Lattice gas on the strained kagome lattice, with V₁, V₂, ε_A and ε_B

The infinite strained kagome lattice has sites (1,−1), (1,1) of type A and (2,0) of type B, repeated with periods (4,0) and (2,2), with metric R² = x² + 4y². Each site has an occupation n = 0 or 1, and H = Σ V nᵢnⱼ, counting each pair once, with couplings labelled by symmetry class. A particle also costs ε_A on type A and ε_B on type B.

class | R² | example | pairs per site
1 | 4 | (−1,1) to (1,1), A–A | 2/3
2 | 5 | (1,1) to (2,0), A–B | 4/3

Bound the least energy per site E₀ at each density θ from 0 to 1, for (V₁, V₂, ε_A, ε_B) = (4, 1, 0, 3), (12, 12, 7, 0) and (20, −9, 0, 6).

With spatial averages θ = ⟨n⟩ and P = ⟨nᵢnⱼ⟩, the energy per site is E = (2/3)V₁P₁ + (4/3)V₂P₂ + (2/3)ε_A θ_A + (1/3)ε_B θ_B. An inequality that holds in every state of a small cluster can be averaged over all the cluster's symmetry images. That makes it a linear constraint on these moments in any configuration, periodic or not. Below, a, b, c, … are the values on a cluster's sites, in order, and brackets give the classes of their pairs. Coexisting domains of two structures attain the chord between their points (θ, E). Kanamori's method proves a chord to be E₀ by writing E minus the chord as a sum of nonnegative terms. Overall θ = (2θ_A + θ_B)/3.

For (4, 1, 0, 3), E = θ_B + (8/3)P₁ + (4/3)P₂. A search of periodic cells suggests these structures, with moments (θ_A, θ_B, P₁, P₂):
I: the empty lattice; (0, 0, 0, 0); θ = 0, E = 0
II: particles only where x − y ≡ 0 mod 4 (3-site cell); (1/2, 0, 0, 0); θ = 1/3, E = 0
III: vacancies only where x − y ≡ 0 mod 4 (3-site cell); (1/2, 1, 0, 1/2); θ = 2/3, E = 5/3
IV: the full lattice; (1, 1, 1, 1); θ = 1, E = 5

Chord I–II is exact, as E = θ_B + (8/3)P₁ + (4/3)P₂ ≥ 0.
On the pair a (−1,1), b (1,1) [types AA; in class 1], L₁ = ⟨(1−a)(1−b)⟩ = 1 − 2θ_A + P₁ ≥ 0.
On the triangle a (−1,1), b (1,1), c (0,2) [types AAB; ab in class 1; ac, bc in 2], the integer N = a+b+c has ⟨N⟩ = 2θ_A + θ_B and ⟨N²⟩ = 2θ_A + θ_B + 2P₁ + 4P₂, so (N−1)(N−2) ≥ 0 gives L₂ = 1 − 2θ_A − θ_B + P₁ + 2P₂ ≥ 0.
Chord II–III is exact, as E − (5θ − 5/3) = L₁ + (2/3)L₂ + P₁ ≥ 0.
On (2,0), (1,1) [types BA; in class 2], L₃ = ⟨(1−a)(1−b)⟩ = 1 − θ_A − θ_B + P₂ ≥ 0.
Chord III–IV is exact, as E − (10θ − 5) = (8/3)L₁ + (4/3)L₃ + (1 − θ_B) ≥ 0.

So at chemical potential μ the ground state has θ = 1/3 for 0 < μ < 5 and θ = 2/3 for 5 < μ < 10. A linear program at fixed θ also bounds E₀, starting from the range that the one-site moments leave each term alone (Fréchet's inequalities). At the θ of II and III these already give E₀ ≥ 0 and 5/3, which they attain. The L add nothing there.

For (12, 12, 7, 0), E = (14/3)θ_A + 8P₁ + 16P₂. The candidates are:
I: θ = 0, E = 0
V: vacancies on type A and particles on type B; (0, 1, 0, 0); θ = 1/3, E = 0
III: θ = 2/3, E = 31/3
IV: θ = 1, E = 86/3

Chord I–V is exact, as E = (14/3)θ_A + 8P₁ + 16P₂ ≥ 0.
Chord V–III is exact, as E − (31θ − 31/3) = (17/3)L₂ + (14/3)L₃ + (7/3)P₁ ≥ 0.
Chord III–IV is exact, as E − (55θ − 79/3) = 8L₁ + 16L₃ + (7/3)(1 − θ_B) ≥ 0.
So θ = 1/3 for 0 < μ < 31 and θ = 2/3 for 31 < μ < 55.

For (20, −9, 0, 6), E = 2θ_B + (40/3)P₁ − 12P₂. The candidates are:
I: θ = 0, E = 0
III: θ = 2/3, E = −4
IV: θ = 1, E = 10/3

On the sites of L₃, L₄ = ⟨b(1−a)⟩ = θ_A − P₂ ≥ 0.
On the sites of L₂, (a+b−c)(a+b−c−1) ≥ 0 gives L₅ = θ_B + P₁ − 2P₂ ≥ 0.
Chord I–III is exact, as E + 6θ = 4L₄ + 4L₅ + (28/3)P₁ ≥ 0.
Chord III–IV is exact, as E − (22θ − 56/3) = (40/3)L₁ + 12L₄ + (16/3)(1 − θ_B) ≥ 0.
So θ = 2/3 for −6 < μ < 22.

The searches whose results were kept took 0.2 s.